The low levels of an electron and 9 charges in a centred cube

Centre 1 (charge 6) is at the origin; centres 2–9 (charge −0.25) are 3 from the origin along (±1,±1,±1). They are held fixed. An electron in ℝ³, at distances r₁, …, r₉ from them, has H = −½Δ − 6/r₁ + 0.25/r₂ + … + 0.25/r₉ in atomic units. Which levels lie below −0.98, and in what order?

Bounds are rounded outwards (lower ones down, upper ones up). Gaps come from the printed bounds.

The point group Oh makes the sites within {2–9} equivalent. Its 10 symmetry sectors are named here by a function that belongs to each, about the centroid, (s) being the invariant one; (x²−y²) is 2-fold, and (x,y,z) and (xy) are 3-fold. The second level of (s) is called 2(s). One s orbital on each of the 9 sites spans 2×(s), (x,y,z), (xy) and (xyz).

Charge 6 alone has shells at −18, −9/2 and −2, and the others add 0.667 at its site. First-order perturbation theory within each shell is uncertified, and its states, described in brackets, needn't resemble the true ones. Matched to each sector's levels by rank, it puts 1(s) (1s) near −17.33, 2(s) (2s) near −3.833, 1(x,y,z) (2p) near −3.833, 1(x²−y²) (3d) near −1.351, 3(s) (3s) near −1.347, 2(x,y,z) (3p) near −1.342 and 1(xy) (3d) near −1.328.

By Birman–Schwinger, the levels below −(1.4)²/2 are as many as the eigenvalues above 1.4 of Σ ZᵢPᵢₙ/n, where Zᵢ is site i's charge and Pᵢₙ projects on its shell n of Sturmians (hydrogen orbitals with exponent 1.4) in the inner product of −½Δ + 0.98. Past shell N, 0 ≤ 1/n ≤ 1/(N+1). The count is largest with 1/(N+1) for the charge 6 and 0 for the negative ones, and smallest the other way round. The larger count is finite once 6/(N+1) < 1.4, from N = 4 on. Interval arithmetic gives these numbers of levels in each sector, and of states in all:
N | (s) | (x,y,z) | (xy) | (x²−y²) | others | states | time
2 | ≥2 | ≥1 | ≥0 | ≥0 | ≥0 | ≥5 | 20 ms
3 | ≥2 | ≥1 | ≥1 | ≥1 | ≥0 | ≥10 | 30 ms
4 | 3 | 2 | 1 | 1 | 0 | 14 | 80 ms
So exactly 14 states, not counting spin, lie below −0.98.

Moving the exponent from 1.4 until a count changes encloses each level E.
level | N=4 (0.3 s) | N=8 (0.4 s) | N=14 (6.4 s) | functions | last gap/(−E)
1(s) | [−18.1, −15.6] | [−18.0, −16.6] | [−17.65, −17.11] | 271 | 3%
2(s) | [−4.37, −3.30] | [−3.95, −3.59] | [−3.93, −3.73] | 271 | 5%
3(s) | [−1.66, −1.07] | [−1.41, −1.22] | [−1.383, −1.286] | 271 | 8%
1(x,y,z) | [−4.46, −3.35] | [−4.13, −3.71] | [−3.902, −3.807] | 644 | 2%
2(x,y,z) | [−1.65, −1.08] | [−1.47, −1.24] | [−1.409, −1.314] | 644 | 7%
1(xy) | [−1.81, −1.13] | [−1.47, −1.29] | [−1.350, −1.323] | 628 | 2%
1(x²−y²) | [−1.81, −1.17] | [−1.49, −1.32] | [−1.372, −1.346] | 389 | 2%
Of 17 pairs of levels in different sectors, these columns order 10, 10 and 10. N = 14 proves 1(s) < (2(s), 1(x,y,z), overlapping) < (2(x,y,z), 3(s), 1(x²−y²), 1(xy), not fully ordered).

The counts are also what Lehmann's method needs. If (H−λ)(H+0.98) is negative on the span of m independent trial functions of a sector, the top m of its counted levels lie above λ. With Ritz's upper bounds, even-tempered s, p, d and f Gaussians of that symmetry give
1(s) in [−17.33411, −17.33330], 2(s) in [−3.83408, −3.83330] and 3(s) in [−1.3531, −1.3505] (100 functions, 48 s);
1(x,y,z) in [−3.83370, −3.83330] and 2(x,y,z) in [−1.3471, −1.3455] (126 functions, 245 s);
1(xy) in [−1.3312, −1.3287] (116 functions, 232 s);
1(x²−y²) in [−1.3546, −1.3516] (50 functions, 111 s).
Taking the better of each pair of bounds, 1(s) < (2(s), 1(x,y,z), overlapping) < (1(x²−y²), 3(s), overlapping) < 2(x,y,z) < 1(xy).

Among the pairs of levels in different sectors that the first-order estimate orders, these bounds confirm 15 and reverse none.

With all lengths times 1.5, N = 14 gives 1(s) in [−17.98, −17.20], 2(s) in [−4.13, −3.92], 1(x,y,z) in [−4.19, −3.99], 1(x²−y²) in [−1.606, −1.545], 3(s) in [−1.59, −1.48], 2(x,y,z) in [−1.64, −1.50] and 1(xy) in [−1.603, −1.541]. These enclosures don't show that any pair changes order.